Heat-bath dynamics of the paths of a 4-state Markov chain

A doubly infinite sequence of the letters a, b, c, d is a stationary Markov chain, whose transition matrix is [[3,2,1,0], [0,2,2,2], [1,2,2,1], [1,1,2,2]]/6. At rate 1 each site is redrawn given all the others. Bound the generator's gap Δ in equilibrium.

All bounds are rounded outwards (lower ones down, upper ones up). The percentage width comes from the printed bounds.

Minus the generator is H = Σhᵢ, with projectors hᵢ = 1 − (conditional average over site i). In each context, with a dot for that site, the odds of a:b:c:d are
9:0:1:0 in a·a
3:2:1:0 in a·b
3:4:2:0 in a·c
0:4:1:0 in a·d
0:0:1:1 in b·a
0:2:2:1 in b·b
0:1:1:1 in b·c
0:2:1:2 in b·d
3:0:2:1 in c·a
2:4:4:1 in c·b
1:4:4:2 in c·c
0:2:1:1 in c·d
3:0:2:2 in d·a
1:1:2:1 in d·b
1:2:4:4 in d·c
0:1:1:2 in d·d
The moves connect all fillings of 2 or more sites, so only constants are invariant.

Path coupling gives Δ ≥ κ if a one-site difference between two copies always heals faster, by κ, than it spreads. The same update rule extends to forbidden configurations, so the copies may pass through those. The difference heals at rate 1, and spreads at the total variation by which it shifts a neighbour's law. When the site beyond is a, b, c, d, that is:
difference | left | right | worst total
a/b | 2/5, 2/5, 13/33, 11/35 | 9/10, 1/2, 4/9, 2/5 | 13/10
a/c | 17/30, 1/3, 9/22, 26/77 | 2/5, 7/22, 32/99, 3/10 | 29/30
a/d | 9/10, 2/5, 7/12, 13/28 | 33/70, 13/30, 50/99, 11/20 | 29/20
b/c | 1/6, 2/15, 1/11, 9/55 | 1/2, 2/11, 5/33, 3/20 | 2/3
b/d | 1/2, 1/5, 13/44, 7/20 | 3/7, 1/5, 5/33, 3/20 | 13/14
c/d | 16/45, 2/15, 9/44, 9/44 | 5/42, 9/55, 2/11, 1/4 | 109/180
So κ = 1 − 29/20 = −9/20, which fails.

H² is H plus anticommutators, and only nearby ones can be negative. They obey {hᵢ,hⱼ} ≥ −c(hᵢ + hⱼ), with c the largest canonical correlation below 1 between the two sites, given the rest. The leading cases, one for each nonzero value:
context | joint weights | c²
a··a | [[27,0,3,0], [0,0,4,4], [3,0,2,1], [0,0,0,0]] | 6750x² − 4205x + 18 = 0, x = 0.619
a··b | [[18,12,6,0], [0,8,8,4], [2,4,4,1], [0,0,0,0]] | 13500x² − 4335x + 14 = 0, x = 0.318
a··c | [[9,12,6,0], [0,8,8,8], [1,4,4,2], [0,0,0,0]] | 66825x² − 20655x + 82 = 0, x = 0.305
a··d | [[0,12,3,0], [0,8,4,8], [0,4,2,2], [0,0,0,0]] | 2250x² − 445x + 1 = 0, x = 0.196
b··a | [[0,0,0,0], [0,0,2,2], [3,0,2,1], [3,0,2,2]] | 2520x² − 466x + 3 = 0, x = 0.178
c··a | [[9,0,1,0], [0,0,4,4], [6,0,4,2], [3,0,2,2]] | 36960x² − 15348x + 107 = 0, x = 0.408
c··b | [[3,2,1,0], [0,4,4,2], [2,4,4,1], [1,1,2,1]] | 0.215
c··c | [[3,4,2,0], [0,8,8,8], [2,8,8,4], [1,2,4,4]] | 131769x³ − 27104x² + 596x − 2 = 0, x = 0.181
d··a | [[9,0,1,0], [0,0,2,2], [6,0,4,2], [6,0,4,4]] | 16170x² − 4619x + 39 = 0, x = 0.277
d··b | [[3,2,1,0], [0,2,2,1], [2,4,4,1], [2,2,4,2]] | 635250x³ − 123105x² + 3640x − 9 = 0, x = 0.158
So c ≤ 0.787: H² ≥ (1 − 2c)H has coefficient −0.574 and fails.

The transfer matrix on a, b, c, d is [[3,2,1,0], [0,2,2,2], [1,2,2,1], [1,1,2,2]]/6. From (6x − 1)³(x − 1) = 0 its top eigenvalue is 1, with left vector (22, 37, 38, 28) and right (1, 1, 1, 1). So P(aa) = 11/125, P(ab) = 22/375, P(ac) = 11/375, P(bb) = 37/375, P(bc) = 37/375, P(bd) = 37/375, P(ca) = 19/375, P(cb) = 38/375, P(cc) = 38/375, P(cd) = 19/375, P(da) = 14/375, P(db) = 14/375, P(dc) = 28/375, P(dd) = 28/375.

Upper bounds. A test function Σₓe^(ikx)uₓ gives Δ ≤ f/S, its Dirichlet form over its variance, per site. Below, [w] is 1 where the string w occurs and 0 elsewhere. For u = [a] at k = 0, f sums probability × rate × |change|² over one direction of each move that contributes: a(b→a)b 22/1125 × 1/2 × 1; a(b→a)c 22/1125 × 1/3 × 1; a(c→a)a 11/2250 × 9/10 × 1; a(c→a)b 11/1125 × 1/2 × 1; a(c→a)c 11/1125 × 1/3 × 1; c(b→a)b 38/1125 × 2/11 × 1; c(b→a)c 38/1125 × 1/11 × 1; c(c→a)a 19/1125 × 1/2 × 1; c(c→a)b 38/1125 × 2/11 × 1; c(c→a)c 38/1125 × 1/11 × 1; c(d→a)a 19/2250 × 1/2 × 1; c(d→a)b 19/2250 × 2/11 × 1; c(d→a)c 19/1125 × 1/11 × 1; d(b→a)b 14/1125 × 1/5 × 1; d(b→a)c 14/1125 × 1/11 × 1; d(c→a)a 14/1125 × 3/7 × 1; d(c→a)b 28/1125 × 1/5 × 1; d(c→a)c 28/1125 × 1/11 × 1; d(d→a)a 14/1125 × 3/7 × 1; d(d→a)b 14/1125 × 1/5 × 1; d(d→a)c 28/1125 × 1/11 × 1. S is the Fourier sum of the covariances at all distances, and both come from unrounded values. The best few distinct bounds from each length of string, with k the best multiple of π/2 or π/3 for each u:
u | mean | covariance at distance 0, 1, … | k | S | f | Δ ≤
[a] | 22/125 | 0.145, 891/15625, 0.0179 | 0 | 0.3078 | 0.08928 | 0.291
[a] − [b] | −3/25 | 286/625, 71/625, 283/11250 | 0 | 2338/3125 | 0.326 | 0.436
[a] − [c] | −16/125 | 0.464, 0.0929, 0.0307 | 0 | 0.738 | 0.378 | 0.513
[a] − [d] | −6/125 | 0.398, 0.123, 0.0284 | 0 | 0.7147 | 0.2754 | 0.386
[aa] | 11/125 | 0.0803, 0.0363, 891/62500 | 0 | 0.1935 | 0.06538 | 0.338
[ab] | 22/375 | 0.0552, −0.00344, −0.00344 | π/3 | 0.05799 | 0.05647 | 0.974
Optimizing u on 2, 3, 4, 5 sites (10, 35, 123, 432 parameters, 1 s) gives Δ ≤ 0.270, 0.246, 0.241, 0.239 at k = 0.

Lower bounds. Let εₘ be the least nonzero level of m consecutive terms with the worst fixed boundary. Terms more than 1 apart commute, so their products are ≥ 0, and ‖h‖ ≤ 1. Squaring the block and adding its translates, as Knabe did, then gives Δ ≥ (mεₘ − 1)/(m − 1), which no length below makes positive. A semidefinite program also finds a γ for which H² − γH splits into positive m-term pieces and positive distant products, so Δ ≥ γ.
m | largest matrix | εₘ ≥ | that boundary | unknowns in the program | γ | seconds
2 | 14 | 0.2134 | a…a | 54 | fails (≈ −0.026) | 0.08
3 | 49 | 0.1753 | a…a | 877 | 0.161 | 1
4 | 172 | 0.1731 | a…a | – | not run | 0.2

So 0.161 ≤ Δ ≤ 0.239, a width of 33% of the upper bound.